Lower bounds from smaller clusters, for charges (−1, +3, +1, −3) of masses (3, 2, 2, 1) in a plane

Four point charges move in a continuous plane, with H = Σ pᵢ²/2mᵢ + Σᵢ<ⱼ qᵢqⱼ/rᵢⱼ and ħ = 1. Particles 1 to 4 have charges −1, +3, +1, −3 and masses 3, 2, 2, 1. E is the bottom of the spectrum, at zero total momentum. Labels such as 12 name groups of particles. Bound E by splitting H.

Bounds are rounded outwards (lower ones down, upper ones up). Gaps, and percentages of them, come from the printed numbers.

If H is split into pieces, E is at least the sum of their ground energies. An attraction −g/r with kinetic energy νk²/2, where the momentum k is conjugate to the separation, has the ground energy −2g²/ν. An isolated pair has ν = 1/mᵢ + 1/mⱼ:
attracting pairs | g | ν | energy alone
12 | 3 | 5/6 | −21.6
13 | 1 | 5/6 | −2.4
24 | 9 | 1.5 | −108
34 | 3 | 1.5 | −12

Drop the repulsions (14, 23) and divide each particle's kinetic energy equally among its attractions. Rounded down, the pairs get ν₁₂ = ν₁₃ = 5/12; ν₂₄ = ν₃₄ = 0.75, so E ≥ −2[9/(5/12) + 1/(5/12) + 81/0.75 + 9/0.75] = −288.00. Better, particle 1 gives 0.79 to 12 and 0.21 to 13; 2 gives 0.35 to 12 and 0.65 to 24; 3 gives 0.15 to 13 and 0.85 to 34; 4 gives 0.99 to 24 and 0.01 to 34. Then ν₁₂ = 0.4383; ν₁₃ = 0.145; ν₂₄ = 1.315; ν₃₄ = 0.435, and E ≥ −2[9/0.4383 + 1/0.145 + 81/1.315 + 9/0.435] ≥ −219.44.

At zero total momentum p₁ can be eliminated, and any combination Σcₙpₙ with cⱼ − cᵢ = 1 (and c₁ = 0) is conjugate to the separation of i and j. A semidefinite program picks
k₁₂ = p₂ + 0.568p₃ + 0.838p₄, ν₁₂ = 0.651
k₁₃ = 0.346p₂ + p₃ + 0.382p₄, ν₁₃ = 0.278
k₂₄ = −0.294p₂ + 0.108p₃ + 0.706p₄, ν₂₄ = 1.447
k₃₄ = 0.167p₂ − 0.629p₃ + 0.371p₄, ν₃₄ = 0.827
To three decimals, Σνk² is 0.832p₂² + 0.832p₃² + 1.333p₄² + 0.666p₂·p₃ + 0.666p₂·p₄ + 0.667p₃·p₄, and twice the kinetic energy is 0.833p₂² + 0.833p₃² + 1.333p₄² + 0.667p₂·p₃ + 0.667p₂·p₄ + 0.667p₃·p₄. Unrounded, the latter minus the former is positive semidefinite. So E ≥ −2[9/0.651 + 1/0.278 + 81/1.447 + 9/0.827] ≥ −168.57.

A triple can also keep part of a repulsion. Each takes a positive part of the kinetic form, which fixes its three ν (rounded here, with their shares of the isolated values; the rest of each is spent in triples that lack that pair). Its energy is at least inf (hφ)/φ for its Hamiltonian h and any φ > 0 (Barta). Here log φ is a polynomial of 255 terms in compactified distances, and Bernstein expansions verify the infimum. With optimized shares:
123: potential −0.09/r₁₂ − 0.6/r₁₃ + 0.09/r₂₃, with ν₁₂ = 0.09047 (11%), ν₁₃ = 0.39882 (48%), ν₂₃ = 0.12825 (13%). Its pair 13 alone would have −1.805, and the triple is above −1.869.
124: potential −2.91/r₁₂ − 4.68/r₂₄ + 2.97/r₁₄, with ν₁₂ = 0.6586 (79%), ν₂₄ = 0.7758 (52%), ν₁₄ = 0.5489 (41%). Its pair 24 alone would have −56.46, and the triple is above −57.072.
134: potential −0.4/r₁₃ − 0.09/r₃₄ + 0.03/r₁₄, with ν₁₃ = 0.2872 (34%), ν₃₄ = 0.1660 (11%), ν₁₄ = 0.0272 (2.0%). Its pair 13 alone would have −1.114, and the triple is above −1.340.
234: potential −4.32/r₂₄ − 2.91/r₃₄ + 2.91/r₂₃, with ν₂₄ = 0.7242 (48%), ν₃₄ = 0.9245 (62%), ν₂₃ = 0.2797 (28%). Its pair 24 alone would have −51.54, and the triple is above −52.049.
So E ≥ −1.869 − 57.072 − 1.340 − 52.049 ≥ −112.33.

From above, 200 correlated Gaussians give E ≤ −110.52, in ball arithmetic. Relative to that energy:
pieces | E ≥ | gap | seconds
pairs, equal shares | −288.00 | 161% | –
pairs, tuned shares | −219.44 | 99% | –
pairs, mixed momenta | −168.57 | 53% | 0.05
triples | −112.33 | 1.6% | 180
Thus −112.33 ≤ E ≤ −110.52, from the row for triples. Triples close 97% of the gap that pairs leave.

The rest is uncertified. The triples' own trial energies add up to −111.65, so up to about 38% of their gap comes from bounding them, and the rest from the splitting. With the repulsions dropped, the best triples would give about −165. In the Gaussian state the repulsion is 7.08 (14) and 6.15 (23), or 23% of the pairs' gap of 58.05. Each triple's mean in that state exceeds its bound. The last column is the loss, relative to |E|, of the best splitting without that triple and its copies.
triple | mean | excess, over all copies | loss without it
123 | −1.717 | 0.152 | under 0.5%
124 | −56.315 | 0.757 | 21%
134 | −1.176 | 0.164 | under 0.5%
234 | −51.317 | 0.732 | 16%

The relaxations' optimal ⟨1/r⟩, beside the Gaussian state's:
pairs | coupling | pairs' optimum | triples' optimum | Gaussians
12 | −3 | 18.4 | 5.4 | 2.67
13 | −1 | 14.4 | 5.8 | 4.84
14 | +3 | dropped | 4.0 | 2.36
23 | +3 | dropped | 3.6 | 2.05
24 | −9 | 24.9 | 23 | 23.9
34 | −3 | 14.5 | 4.4 | 2.17